Ground-state phase diagram of the Ising model on the cubic lattice of linked octahedra

The infinite cubic lattice of linked octahedra consists of the integer points (x, y, z) with exactly two coordinates divisible by 3, with metric R² = x² + y² + z². Each site has a spin σ = ±1, and H = Σ J σᵢσⱼ + Σ Y σᵢσⱼσₖσₗ, counting each pair once, with couplings labelled by symmetry class. Y acts on every image of the tetrahedron (−1,0,0), (1,0,0), (0,1,0), (0,0,1) (2 per site).

class | R² | example | pairs per site
1 | 1 | (1,0,0) to (2,0,0) | 1/2
2 | 2 | (1,0,0) to (0,1,0) | 2
3 | 4 | (−1,0,0) to (1,0,0) | 1/2

Bound the ground-state energy per site, E₀, for all real J₁, J₂, J₃ and Y.

With spatial averages C = ⟨σᵢσⱼ⟩ and U = ⟨σᵢσⱼσₖσₗ⟩, the energy per site is E = (1/2)J₁C₁ + 2J₂C₂ + (1/2)J₃C₃ + 2YU. An inequality that holds in every state of a small cluster can be averaged over all the cluster's symmetry images. That makes it a linear constraint on these moments in any configuration, periodic or not. Below, a, b, c, … are the values on a cluster's sites, in order, and brackets give the classes of their pairs.

On the tetrahedron a (−1,0,0), b (1,0,0), c (0,1,0), d (0,0,1), add these lines, whose means follow the arrows:
  −cd → −C₂
  −ab → −C₃
  abcd → U
Over 2⁴ states the least sum is −1, so L₁ = 1 − C₂ − C₃ + U ≥ 0.
On the sites of L₁, add:
  cd → C₂
  −ab → −C₃
  −abcd → −U
Over 2⁴ states the least sum is −1, so L₂ = 1 + C₂ − C₃ − U ≥ 0.
On the tetrahedron a (−1,0,0), b (1,0,0), c (0,1,0), d (0,0,1) [ac, ad, bc, bd, cd in class 2; ab in 3; abcd in U], ⟨(1−a)(1−b)(1+c)(1+d) + (1+a)(1+b)(1−c)(1−d)⟩ = 2 − 6C₂ + 2C₃ + 2U, so L₃ = 1 − 3C₂ + C₃ + U ≥ 0.
On the sites of L₃, ⟨(1−a)(1−b)(1−c)(1−d) + (1+a)(1+b)(1+c)(1+d)⟩ = 2 + 10C₂ + 2C₃ + 2U, so L₄ = 1 + 5C₂ + C₃ + U ≥ 0.
On a (0,−1,0), b (−1,0,0), c (1,0,0), d (0,1,0), e (0,0,1), add:
  2(ab + ac + bd + cd) − (ae + be + ce + de) → 4C₂
  2(ad + bc) → 4C₃
  −3(abce + abde + acde + bcde) → −12U
Over 2⁵ states the least sum is −4, so L₅ = 1 + C₂ + C₃ − 3U ≥ 0.
On the regular octahedron a (0,0,−1), b (0,−1,0), c (−1,0,0), d (1,0,0), e (0,1,0), f (0,0,1), add:
  ab + ac + ad + ae + bc + bd + bf + ce + cf + de + df + ef → 12C₂
  4(af + be + cd) → 12C₃
  5(abcd + abce + abcf + abde + abdf + acde + acef + adef + bcdf + bcef + bdef + cdef) → 60U
Over 2⁶ states the least sum is −12, so L₆ = 1 + C₂ + C₃ + 5U ≥ 0.

These, with the obvious 1 + C₁ ≥ 0 and 1 − C₁ ≥ 0, enclose a polytope with 10 vertices. As E is linear, its least value at a vertex bounds E₀ from below.

vertex | k with Lₖ = 0 | C₁ | C₂ | C₃ | U | E
I | 1, 2, 3, 5 | 1 | 1 | 1 | 1 | (J₁ + 4J₂ + J₃ + 4Y)/2
II | 1, 2, 4, 6 | 1 | −1/3 | 1 | −1/3 | (3J₁ − 4J₂ + 3J₃ − 4Y)/6
III | 3, 4, 5, 6 | −1 | 0 | −1 | 0 | (−J₁ − J₃)/2
IV | 1, 3, 6 | 1 | 1/3 | 1/3 | −1/3 | (3J₁ + 4J₂ + J₃ − 4Y)/6
V | 3, 4, 5, 6 | 1 | 0 | −1 | 0 | (J₁ − J₃)/2
VI | 2, 4, 5 | 1 | −1/3 | 1/3 | 1/3 | (3J₁ − 4J₂ + J₃ + 4Y)/6
VII | 1, 2, 3, 5 | −1 | 1 | 1 | 1 | (4J₂ + J₃ + 4Y − J₁)/2
VIII | 1, 3, 6 | −1 | 1/3 | 1/3 | −1/3 | (4J₂ + J₃ − 3J₁ − 4Y)/6
IX | 1, 2, 4, 6 | −1 | −1/3 | 1 | −1/3 | (3J₃ − 3J₁ − 4J₂ − 4Y)/6
X | 2, 4, 5 | −1 | −1/3 | 1/3 | 1/3 | (J₃ + 4Y − 3J₁ − 4J₂)/6

Periodic structures realize these:
I: σ = +1 everywhere.
II: σ = −1 only where z ≡ 1, 2 mod 3 (6-site cell).
III: σ = −1 only where x − y + z ≡ 2 mod 3 (6-site cell).
IV: σ = +1 only where x + 3y + 3z ≡ 1, 2 mod 6 (12-site cell).
V: σ = −1 only where x − y − z ≡ 1, 2 mod 6 (12-site cell).
VI: σ = −1 only at (0,0,−1), (1,0,0), (2,0,0), (0,0,1), (0,0,2), (0,0,4), with periods (3,3,0), (3,0,3), (0,3,3) (12-site cell).
VII: σ = −1 only where x + y + z ≡ 0 mod 2 (12-site cell).
VIII: σ = −1 only where 3x + 3y + z ≡ 0, 1, 4 mod 6 (12-site cell).
IX: σ = −1 only where 3x + y + z ≡ 0, 1, 5 mod 6 (12-site cell).
X: σ = −1 only at (0,−1,0), (2,0,0), (0,1,0), (0,0,1), (1,0,3), (0,0,4), with periods (3,3,0), (3,0,3), (0,3,3) (12-site cell).

As all 10 are realized, the bound is always exact. A realized vertex is a ground state wherever no adjacent vertex (in brackets) is lower, for example:
VIII: Y ≥ J₂ + J₃ (III), J₁ ≥ 0 (IV), 4J₂ + J₃ + 8Y ≥ 0 (VII), J₃ ≥ 4J₂ (IX).
IX: J₁ ≥ 0 (II), 2J₂ + 2Y ≥ 3J₃ (III), J₂ + Y ≥ 0 (VII), 4J₂ ≥ J₃ (VIII), 4Y ≥ J₃ (X).
X: J₂ ≥ J₃ + Y (III), J₁ ≥ 0 (VI), 8J₂ + J₃ + 4Y ≥ 0 (VII), J₃ ≥ 4Y (IX).

The last table starts from the box in which each moment has its own range, and admits the Lₖ by cluster size. It counts the region's vertices and those that a structure realizes. The searches whose results were kept took 0.1 s, with candidate clusters and inequalities already listed.

inequalities | vertices | realized | relative volume
none | 16 | 2 | 13.5
up to 4 sites | 14 | 6 | 2.35
up to 5 sites | 10 | 8 | 1.25
up to 6 sites | 10 | 10 | 1.00